Two spinless fermions in a row of four wells, in one dimension

Two spinless fermions (ħ = m = 1) move in the continuum on the whole line, in the potential v(x) = −2 exp(−(x + 3.25)²) − 2 exp(−(x + 1.25)²) − 2 exp(−(x − 0.75)²) − 2.5 exp(−(x − 3.25)²). They have the Gaussian repulsion w(r) = 2 exp(−4r²). E is the lowest level, and E′ the second level.

Bounds, including those on v, orbital energies and Onsager's cost, are rounded outwards (lower ones down, upper ones up). Tabulated gaps come from the printed numbers.

Cutting the line at ±8 with Neumann conditions can only lower E, and v ≥ −0.001 outside. With one or two particles out there, their repulsion dropped and the rest bounded as below, the energy is at least −1.697 − 0.001 = −1.698 or −2 × 0.001 = −0.002. So a lower bound for |x| < 8 holds on the whole line, up to −1.698.

Inside the cuts, orbitals 1 to 4 have energies of at least −1.69635, −1.61241, −1.34634, −0.94169. Dropping w gives E ≥ −1.69635 − 1.61241 = −3.30876.

Onsager: w is positive definite, so the two particles with countercharges 0.2, 0.2, 0.2 and 0.3 at −3.25, −1.25, 0.75 and 3.25 have energy ≥ 0, self-terms included. In place of their repulsion, v gains 0.2w(|x + 3.25|) + 0.2w(|x + 1.25|) + 0.2w(|x − 0.75|) + 0.3w(|x − 3.25|), at a cost of ½(2 + 0.2² + 0.2² + 0.2² + 0.3²)w(0) + 0.08w(2) + 0.06w(2.5) + 0.04w(4) + 0.06w(4.5) + 0.06w(6.5) ≤ 2.211. The new levels inside the cuts give E ≥ −1.500 − 1.352 − 2.211 = −5.063, worse than dropping w.

A preliminary trial state gives E ≤ −3.3. Bazley's inequality w ≥ P[P(w + c)⁻¹P]⁻¹P − c holds for any projection P and shift c > 0. If P keeps the orbital products with energy under the cutoff −3.3 + c, all others stay at or above −3.3, and a finite matrix gives the bound. For the orbitals (1,2) alone, ⟨w⟩ ≈ 0.2186 − 0.2164 ≈ 0.0022 would become 1/4.982 − 0.2 ≈ 0.0007 at c = 0.2. The cutoff −3.1 keeps one state and gives −3.309. The best trial state's main configurations in the first eight orbitals have these uncertified weights.
orbitals | energy | in that matrix's lowest state | in the best trial state
(1,2) | −1.69635 − 1.61241 = −3.30876 | 1.0000 | 0.9998
all others | – | under 0.0005 | 0.0002

Rayleigh–Ritz with walls at ±8 gives upper bounds, and gaps are relative to w's effect, 0.00193.
c | cutoff | Neumann states | lower | upper | gap | time
0.2 | −3.1 | 1 | −3.3081 | −3.3065 | 83% | 30 ms
0.5 | −2.8 | 3 | −3.3077 | −3.3066 | 57% | 30 ms
1.5 | −1.8 | 8 | −3.30721 | −3.30665 | 29% | 30 ms
3 | −0.3 | 32 | −3.30701 | −3.30671 | 16% | 40 ms
10 | 6.7 | 176 | −3.306853 | −3.306799 | 2.8% | 80 ms
30 | 26.7 | 587 | −3.3068339 | −3.3068300 | 0.20% | 0.46 s
With fewer states, Neumann cuts at ±4 give −3.631 inside and −3.330 outside, and walls there give −3.036. Neumann cuts at ±6 give −3.308 inside and −1.699 outside, and walls there give −3.306. Altogether −3.3068339 ≤ E ≤ −3.3068300. Even without w, the enclosures of the orbital energies would leave a gap of 1.3×10⁻⁶.

The same method encloses the other states.
state | bound without w (inside the cuts) | main orbitals and weight | lower | upper | minus E
second level | −3.04269 | (1,3), over 99% | −3.033927 | −3.033915 | [0.2729030, 0.2729189]
third level | −2.95875 | (2,3), over 99% | −2.949970 | −2.949957 | [0.3568600, 0.3568769]

Other repulsions give:
w | E | E′ − E
0.2 exp(−4r²) | [−3.30855, −3.30853] | [0.26685, 0.26688]
0.5 exp(−4r²) | [−3.30823, −3.30822] | [0.26798, 0.26801]
exp(−4r²) | [−3.30774, −3.30772] | [0.26975, 0.26978]
3 exp(−4r²) | [−3.30604, −3.30603] | [0.27561, 0.27565]